A screened interlayer exciton

For layers 0.25 apart with screening length r₀ = 1, the attraction is modelled as v = ∫₀^∞ e^(−t) dt/√(r² + 0.0625 + t²). In excitonic units the relative motion in the continuum plane has H = −½∇² + V, with V = −v. Enclose E, the second level with angular momentum m = 0.

Bounds are rounded outwards (lower ones down, upper ones up), and coefficients so as to lower each tangent and raise the parabola. Gaps and percentages come from the printed numbers.

Near 0, v ≈ 1.712, and far out v ≈ 1/r − (33/32)/r³. Since V ≥ −1/r, the Coulomb level with one node, n = 3/2, gives E ≥ −1²/(2·1.5²) = −2/9. V is convex in 1/r, so it lies above its tangent at r = 2.9, −0.0373 − 0.8161/r. Hence E ≥ −0.0373 − 0.8161²/(2·1.5²) ≥ −0.1854. V is concave in r², so it lies below the parabola −0.1552 + 0.0005657r² that touches at r = 9.5. Its frequency is ω = √0.0011314, so E ≤ −0.1552 + 3ω ≤ −0.0542.

Some values, each from the unrounded v:
r | r·v | V | tangent | parabola
0.2 | 0.303 | −1.51 | −4.12 | −0.155
0.6 | 0.605 | −1.01 | −1.40 | −0.155
1 | 0.738 | −0.738 | −0.853 | −0.155
3 | 0.928 | −0.309 | −0.309 | −0.150
4 | 0.953 | −0.238 | −0.241 | −0.146
6 | 0.976 | −0.163 | −0.173 | −0.135
9 | 0.988 | −0.110 | −0.128 | −0.109
10 | 0.990 | −0.0990 | −0.119 | −0.0986
30 | 0.999 | −0.0333 | −0.0645 | 0.354

Temple's E ≥ ⟨H⟩ − variance/(ρ − ⟨H⟩) needs a floor ρ under all but two levels of m = 0. The tangent at r = 6.7, with n = 5/2, gives −0.0053 − 0.9453²/(2·2.5²) ≥ −0.0768. That is used as ρ.

Lehmann's and Ritz's bounds from (1 + αr)exp(−αr), with a geometric sequence of α chosen afresh in each row. The moments (uncertified) are Ritz's, and the variance is that of the mixture with the highest Temple bound. Gaps are relative to the binding at the best upper bound.
functions | first α | ratio | ⟨r⟩ | ⟨v⟩ | variance | lower | upper | gap/binding | seconds, given the α
2 | 0.39 | 2 | 6.23 | 0.205 | 2.3e-4 | −0.1316 | −0.1269 | 0.037 | 0.1
3 | 0.39 | 2 | 6.12 | 0.212 | 3.6e-5 | −0.12793 | −0.12723 | 0.0055 | 0.04
4 | 0.5 | 1.3 | 5.84 | 0.219 | 1.2e-5 | −0.12778 | −0.12752 | 0.0020 | 0.04
6 | 0.2 | 2 | 5.87 | 0.219 | 3.8e-6 | −0.127581 | −0.127512 | 5.4e-4 | 0.06
9 | 0.3 | 1.5 | 5.85 | 0.219 | 2.0e-8 | −0.12753060 | −0.12753023 | 2.9e-6 | 0.08
13 | 0.2 | 1.5 | 5.85 | 0.219 | 1.5e-9 | −0.127530356 | −0.127530326 | 2.4e-7 | 0.1

So −0.127530356 ≤ E ≤ −0.127530326. Half of the variance comes from r < 0.43 with two functions, and from r < 13 with 13. Relative to the binding energy, the earlier lower bounds fall short of the best upper one by 74% (Coulomb) and 45% (tangent).

Varying r₀:
r₀ | tangent | parabola | lower | upper
0.35 | −0.2117 | −0.0552 | −0.15158 | −0.15156
0.7 | −0.1973 | −0.0547 | −0.13707 | −0.13706
1 | −0.1854 | −0.0542 | −0.12754 | −0.12753
1.4 | −0.1712 | −0.0533 | −0.11749 | −0.11747
2.8 | −0.1369 | −0.0495 | −0.09478 | −0.09477